LiB⁷⁺ at a bond length of 4, 5gσ state: a lower bound for an excited state, by cutting at its nodes

An electron moves around two fixed nuclei on the z axis: A, of charge 5, at z = −2, and B, of charge 3, at z = 2. The boron nucleus is A, not B. The electron's distances are a from A and b from B. In atomic units, without the constant Coulomb energy between A and B,
  H = −∇²/2 + V, with V = −5/a − 3/b.
Use the prolate spheroidal coordinates λ = (a + b)/4 and μ = (a − b)/4, and let p = λ² − μ², so that λ ≥ 1, −1 ≤ μ ≤ 1 and V = μ/p − 4λ/p. The eigenfunctions with angular momentum 0 about the axis can be taken to be a function of λ times a function of μ. E is the energy of the one with no nodes in λ and four nodes in μ, named here by its united-atom limit. Numerically, E ≈ −1.89286 (computed). The task is to prove E ≥ −1.895 without a basis set.

On functions of λ and μ, 8p(H + 1.895) acts as the sum of
  L = −(λ² − 1)∂²/∂λ² − 2λ∂/∂λ + 15.16λ² − 32λ and
  M = −(1 − μ²)∂²/∂μ² + 2μ∂/∂μ + 8μ − 15.16μ².
Let F be L's eigenvalue with no nodes, and G be M's with four nodes. If −1.895 is replaced by a higher energy, F + G falls, because p > 0, and it vanishes at E. So the claim is that F + G ≥ 0. Numerically F ≈ −12.9998 and G ≈ 13.0179, so the two lower bounds can afford to lose 0.0181 between them.

To bound an eigenvalue with n nodes, cut the range at any n points. Vanishing there is n conditions, so by the min–max principle the eigenvalue is at least the lowest of the pieces' own lowest eigenvalues, for functions that vanish at the cuts. Nothing is lost if the cuts are at the true nodes. By Barta's inequality, a piece's lowest eigenvalue is at least the infimum of w = Lφ/φ, or Mφ/φ, for any smooth φ that is positive inside it. Take φ to be exp(−S) times a factor that vanishes at the cuts, with separate coefficients in S on each piece. Each round works on one variable, and first tries moving its cuts, if any are free to move. If there are none, or that wins back too little of the loss, it adds a term instead. The terms to try are drawn at random from a short list, with some constants sized from the computed mean of λ. They are judged by the total over the pieces, since moving the cuts can share out a gain. Optimized values are only computed. The losses come from the printed numbers, as does the final percentage, which is rounded up.

λ needs no cut.
On λ ≥ 1, with φ = exp(−αλ),
  w = −α²(λ² − 1) + (2α − 32)λ + 15.16λ².
The best choice is α ≈ 2.05, for which inf w ≈ −13.56.

First cut μ at the nodes of the united atom's spherical harmonic, μ = −0.86, −0.34, 0.34 and 0.86.
On −1 ≤ μ ≤ −0.86, with φ = (−0.86 − μ) exp(−αμ),
  w = −α²(1 − μ²) + (8 − 2α)μ − 15.16μ² − 2α(1 − μ²)/(−0.86 − μ) − 2μ/(−0.86 − μ).
The best choice is α ≈ 3.30, for which inf w ≈ −2.3.
On −0.86 ≤ μ ≤ −0.34, with φ = (0.86 + μ)(−0.34 − μ) exp(−αμ),
  w = −α²(1 − μ²) + (8 − 2α)μ − 15.16μ² − (−2 + 2.4μ + 6μ²)/((0.86 + μ)(−0.34 − μ)) + 2α(1 − μ²)(−1.2 − 2μ)/((0.86 + μ)(−0.34 − μ)).
The best choice is α ≈ 2.23, for which inf w ≈ 8.1.
On −0.34 ≤ μ ≤ 0.34, with φ = (0.34 + μ)(0.34 − μ) exp(−αμ),
  w = −α²(1 − μ²) + (8 − 2α)μ − 15.16μ² − (6μ² − 2)/((0.34 + μ)(0.34 − μ)) − 4αμ(1 − μ²)/((0.34 + μ)(0.34 − μ)).
The best choice is α ≈ 0.175, for which inf w ≈ 17.3.
On 0.34 ≤ μ ≤ 0.86, with φ = (0.86 − μ)(μ − 0.34) exp(−αμ),
  w = −α²(1 − μ²) + (8 − 2α)μ − 15.16μ² − (−2 − 2.4μ + 6μ²)/((0.86 − μ)(μ − 0.34)) + 2α(1 − μ²)(1.2 − 2μ)/((0.86 − μ)(μ − 0.34)).
The best choice is α ≈ −1.87, for which inf w ≈ 18.2.
On 0.86 ≤ μ ≤ 1, with φ = (μ − 0.86) exp(−αμ),
  w = −α²(1 − μ²) + (8 − 2α)μ − 15.16μ² + 2α(1 − μ²)/(μ − 0.86) + 2μ/(μ − 0.86).
The best choice is α ≈ −3.11, for which inf w ≈ 13.2.

Round 1. The bounds lose 0.56 on F and 15 on G, so work on G. The lowest piece is −1 ≤ μ ≤ −0.86. A piece's level rises as it shrinks, so adjust the cuts numerically, towards equal bounds. This stalls partway. Rounded, the new cuts are at μ = −0.908, −0.479, 0.313 and 0.879, and inf w on the pieces is 8.0, 9.3, 11.7, 13.2 and 16.3.

Round 2. The bounds lose 0.56 on F and 5.0 on G, so work on G. An attempt to move the cuts stalls far from equal bounds. The piece whose bound is furthest below its own computed level is 0.313 ≤ μ ≤ 0.879, where the best S is about −2.0994μ, for which w is 13.3, 14.1, 15.2, 15.9 and 16.3 at μ = 0.34, 0.47, 0.6, 0.72 and 0.83. Try another term in S:
  term | inf w on each piece
  ln(2 + μ) | 8.2, 9.4, 12.8, 14.9, 16.5
  μ⁶ | 8.2, 9.4, 11.8, 15.2, 16.5
  μ² | 8.2, 9.4, 12.6, 15.0, 16.5
  1/(2 + μ) | 8.2, 9.4, 12.8, 14.9, 16.5
  ln(1 + μ²) | 8.1, 9.4, 12.6, 14.7, 16.4
Keep 1/(2 + μ), whose unrounded total is as high as any, so that S = αμ + β/(2 + μ).

Round 3. The bounds lose 0.56 on F and 4.8 on G, so work on G. The lowest piece is −1 ≤ μ ≤ −0.908. A piece's level rises as it shrinks, so adjust the cuts numerically, towards equal bounds. Rounded, the new cuts are at μ = −0.9201, −0.5519, 0.1986 and 0.8566, and inf w on the pieces is 12.848, 12.863, 12.851, 12.857 and 12.854.

Round 4. The bounds lose 0.56 on F and 0.17 on G, so work on F. The best S is about 2.05λ, for which w is −12.91, −13.48, −12.94, −1.55 and 62.63 at λ = 1.03, 1.19, 1.51, 2.32 and 3.91. Try another term in S:
  term | inf w
  1/λ | −13.1036
  ln(1 + λ) | −13.1053
  ln(2 + λ) | −13.2343
  1/(1 + λ) | −13.0160
  ln(λ) | −13.0391
Keep 1/(1 + λ), so that S = αλ + β/(1 + λ).

Round 5. The bounds lose 0.016 on F and 0.17 on G, so work on G. An attempt to move the cuts gains little. The piece whose bound is furthest below its own computed level is 0.1986 ≤ μ ≤ 0.8566, where the best S is about −2.1512μ − 3.7/(2 + μ), for which w is 28.73, 13.24, 12.88, 13.08 and 13.14 at μ = 0.23, 0.38, 0.53, 0.67 and 0.8. Try another term in S:
  term | inf w on each piece
  μ⁶ | 12.873, 12.956, 13.050, 13.036, 12.861
  ln(2 − μ) | 12.873, 12.962, 12.922, 13.066, 12.861
  ln(1 + μ²) | 12.874, 12.969, 12.949, 13.075, 12.861
Keep μ⁶, which has the highest total, so that S = αμ + β/(2 + μ) + γμ⁶.

Round 6. The bounds lose 0.016 on F and 0.16 on G, so work on G. The lowest piece is 0.8566 ≤ μ ≤ 1. A piece's level rises as it shrinks, so adjust the cuts numerically, towards equal bounds. Rounded, the new cuts are at μ = −0.92034, −0.55278, 0.19903 and 0.85749, and inf w on the pieces is 12.980, 12.984, 12.982, 12.983 and 12.982.

Round 7. The bounds lose 0.016 on F and 0.038 on G, so work on G. An attempt to move the cuts gains little. The piece whose bound is furthest below its own computed level is 0.19903 ≤ μ ≤ 0.85749, where the best S is about −1.59106μ − 0.1/(2 + μ) − 0.072μ⁶, for which w is 19.634, 13.022, 13.022, 12.993 and 13.213 at μ = 0.23, 0.38, 0.53, 0.67 and 0.8. Try another term in S:
  term | inf w on each piece
  ln(2 − μ) | 12.981, 12.999, 12.990, 13.040, 12.983
  ln(2 + μ) | 12.981, 12.987, 12.993, 13.046, 12.983
  1/(2 − μ) | 12.981, 12.999, 12.989, 13.041, 12.983
  μ³ | 12.981, 12.994, 12.988, 13.040, 12.983
Keep ln(2 − μ), whose unrounded total is as high as any, so that S = αμ + β/(2 + μ) + γμ⁶ + δ ln(2 − μ).

Round 8. The bounds lose 0.016 on F and 0.037 on G, so work on G. The lowest piece is −1 ≤ μ ≤ −0.92034. A piece's level rises as it shrinks, so adjust the cuts numerically, towards equal bounds. Rounded, the new cuts are at μ = −0.92039, −0.55297, 0.19831 and 0.85765, and inf w on the pieces is 13.0034, 13.0052, 13.0046, 13.0043 and 13.0051.

Round 9. The bounds lose 0.016 on F and 0.015 on G, so work on F. The best S is about 3.2445λ + 5.33/(1 + λ), for which w is −13.012, −13.006, −13.011, −11.962 and 0.970 at λ = 1.03, 1.19, 1.51, 2.32 and 3.91. Try another term in S:
  term | inf w
  ln(2 + λ) | −13.0008
  λ³ | not tried, as it would send w to −∞ for large λ
  ln(1 + λ) | −13.0010
  1/λ | −13.0042
  λ² | not tried, as it would send w to −∞ for large λ
Keep ln(2 + λ), so that S = αλ + β/(1 + λ) + γ ln(2 + λ).

Round 10. The bounds lose 0.0010 on F and 0.015 on G, so work on G. An attempt to move the cuts gains little. The piece whose bound is furthest below its own computed level is −0.55297 ≤ μ ≤ 0.19831, where the best S is about 2.41877μ + 4.6836/(2 + μ) + 1.28μ⁶ + 0.8 ln(2 − μ), for which w is 13.014, 13.012, 13.034, 13.005 and 14.728 at μ = −0.52, −0.35, −0.18, −0.01 and 0.14. Try another term in S:
  term | inf w on each piece
  ln(1 + μ²) | 13.0036, 13.0052, 13.0362, 13.0110, 13.0051
  ln(2 + μ) | 13.0036, 13.0052, 13.0341, 13.0123, 13.0051
  μ² | set aside, as the coefficients grow too large
  1/(2 − μ) | set aside, as the coefficients grow too large
Keep ln(1 + μ²), which has the highest total of the rest, so that S = αμ + β/(2 + μ) + γμ⁶ + δ ln(2 − μ) + η ln(1 + μ²).

The bounds are now about −13.0008 and 13.0036, whose sum is safely positive. So it is enough to prove F ≥ −13.002 and G ≥ 13.002. On each piece, try subsets of the terms, and keep the fewest that leave room for rounding. Round their coefficients one at a time, optimizing the rest again. With these rounded coefficients, each piece's inequality is one for a polynomial on an interval, and is proved by Bernstein subdivision:
  λ ≥ 1: φ = exp(−S) with S = 3.79λ + 4.01/(1 + λ) − 2.6 ln(2 + λ) gives w ≥ −13.002
  −1 ≤ μ ≤ −0.92039: φ = (−0.92039 − μ) exp(−S) with S = 49.552μ + 0.172μ⁶ + 43 ln(1 + μ²) gives w ≥ 13.002
  −0.92039 ≤ μ ≤ −0.55297: φ = (0.92039 + μ)(−0.55297 − μ) exp(−S) with S = 4.615μ + 0.005μ⁶ + 1.3 ln(1 + μ²) gives w ≥ 13.002
  −0.55297 ≤ μ ≤ 0.19831: φ = (0.19831 − μ)(0.55297 + μ) exp(−S) with S = 4.86/(2 + μ) + μ⁶ − 4.14 ln(2 − μ) − 0.6 ln(1 + μ²) gives w ≥ 13.002
  0.19831 ≤ μ ≤ 0.85765: φ = (0.85765 − μ)(μ − 0.19831) exp(−S) with S = 1.8002μ + 8.8/(2 + μ) + 0.063μ⁶ + 3 ln(2 − μ) gives w ≥ 13.002
  0.85765 ≤ μ ≤ 1: φ = (μ − 0.85765) exp(−S) with S = 25.69/(2 + μ) − 0.034μ⁶ gives w ≥ 13.002
Hence F + G ≥ 0, and E ≥ −1.895, which is within 0.12% of the computed E.